Band bottom of a tetragonal array of quantum dots with space group P4/mmm

A particle in the infinite continuum has H = −∇²/(4π²) + V. The cell is spanned by perpendicular vectors of lengths 1, 1 and 1.25. With centres in fractional coordinates, V = −0.2 in a cube of side 0.58 (parallel to the axes) centred at (0, 0, 1/2); and V = 0 elsewhere. Bound its least energy E₀.

Bounds are rounded outwards (lower ones down, upper ones up), and each term in a sum's upper bound is rounded up. Percentage widths come from the printed numbers.

The cubes fill f = 0.58³/1.25 ≈ 0.1560896 of the cell. So ⟨V⟩ ≈ −0.0312179, its variance is σ² ≈ 0.005269, and −0.2 ≤ E₀ ≤ −0.03121. Wave vectors are listed in the reciprocal basis, so exp(2πi G·r) is periodic for integers G = (h, j, l), and |G|² = h² + j² + 0.64l². The ground state is periodic, and every wave but the constant has kinetic energy t = |G|² ≥ 0.64. Temple's bound is ⟨V⟩ − σ²/(0.64 − 0.2 − ⟨V⟩) ≥ −0.0424. Capping all those t at 0.64 lowers H to 0.64 + V minus 0.64 times the projector on the constant. So E is a lower bound if 0.64 + V − E is positive, with harmonic mean at least 0.64. At E = −0.0415 that mean is 1/(0.1560896/0.4815 + 0.8439104/0.6815) ≈ 0.640005.

The Fourier coefficients are V(G) = V f F S, where F is the product of sin x/x at x = π × side × each Cartesian component of G, and S is the mean of exp(−2πi G·r) over the centres. Let w sum |V(G)|² over a set of equivalent G, so that by Parseval the w total σ². Off the constant, H ≥ t − 0.2, so by the Schur complement any E below 0.44 with Σ w/(t − 0.2 − E) ≤ ⟨V⟩ − E is a lower bound. Try E = −0.03581, with F and w calculated from unrounded values:

G | count | t | F | S | w | w/(t − 0.16419) ≤
(0, 0, 1) | 2 | 0.64 | 0.682 | −1 | 0.0009056 | 0.001904
(1, 0, 0) | 4 | 1 | 0.532 | 1 | 0.0011015 | 0.001318
(1, 0, 1) | 8 | 1.64 | 0.362 | −1 | 0.001024 | 0.000694
(1, 1, 0) | 4 | 2 | 0.283 | 1 | 0.0003112 | 0.000170
(0, 0, 2) | 2 | 2.56 | 0.077 | 1 | 1.15×10⁻⁵ | 0.000005
(1, 1, 1) | 8 | 2.64 | 0.193 | −1 | 0.0002892 | 0.000117
(1, 0, 2) | 8 | 3.56 | 0.041 | 1 | 1.30×10⁻⁵ | 0.000004
(2, 0, 0) | 4 | 4 | −0.132 | 1 | 6.81×10⁻⁵ | 0.000018

The remaining 0.001545, or 29% of σ², has t ≥ 4.56 and adds at most 0.000352. The total, 0.004582, is under ⟨V⟩ − E ≥ 0.004592, so E₀ ≥ −0.03581, which beats −0.0415.

Now keep all waves below t = Λ, and write [g] for a function's matrix in them. Schur's bound subtracts ([V²] − [V]²)/(Λ − 0.2 − E) from [V]. Capping the kinetic energy at Λ replaces [V] by [1/(Λ + V − E)]⁻¹ − Λ + E, since a positive g is at least [1/g]⁻¹. Either way, E is a lower bound if t plus that matrix has no eigenvalue below E.

waves | Λ | Ritz (upper) | Schur | capped | width/(⟨V⟩ − E₀) | time
1 | 0.640 | −0.031 | −0.043 | −0.042 | 282% | 4 ms
19 | 2.56 | −0.03481 | −0.03575 | −0.03571 | 23% | 7 ms
41 | 4.56 | −0.03499 | −0.03539 | −0.03539 | 10% | 9 ms
139 | 9.64 | −0.03507 | −0.03521 | −0.03521 | 3.6% | 37 ms
399 | 18.2 | −0.035109 | −0.035153 | −0.035153 | 1.1% | 0.3 s
1011 | 33.4 | −0.035113 | −0.035134 | −0.035134 | 0.54% | 3.7 s

So −0.035134 ≤ E₀ ≤ −0.035113. The table's percentages take ⟨V⟩ − E₀ as 0.0038951. From 139 waves on, the width falls about as Λ^−1.5. The Ritz state has kinetic energy 0.0043, and 20% of its weight in the cubes, which fill 16%.

Second-order perturbation theory has Σw/t ≈ 0.001415 + 0.001102 + 0.000624 + 0.000156 + 0.000004 + 0.000110 + 0.000004 + 0.000017, plus at most 0.000339. Its energy, in [−0.03499, −0.03464], is provably too high.

At other strengths:

V scaled by | ⟨V⟩ | capped, one wave | E₀ from 399 waves
−1 | 0.03122 | 0.02449 | [0.027965, 0.027999]
0.25 | −0.00780 | −0.00835 | [−0.008034, −0.008030]
1 | −0.03122 | −0.04150 | [−0.035153, −0.035109]
4 | −0.12487 | −0.37380 | [−0.20767, −0.20671]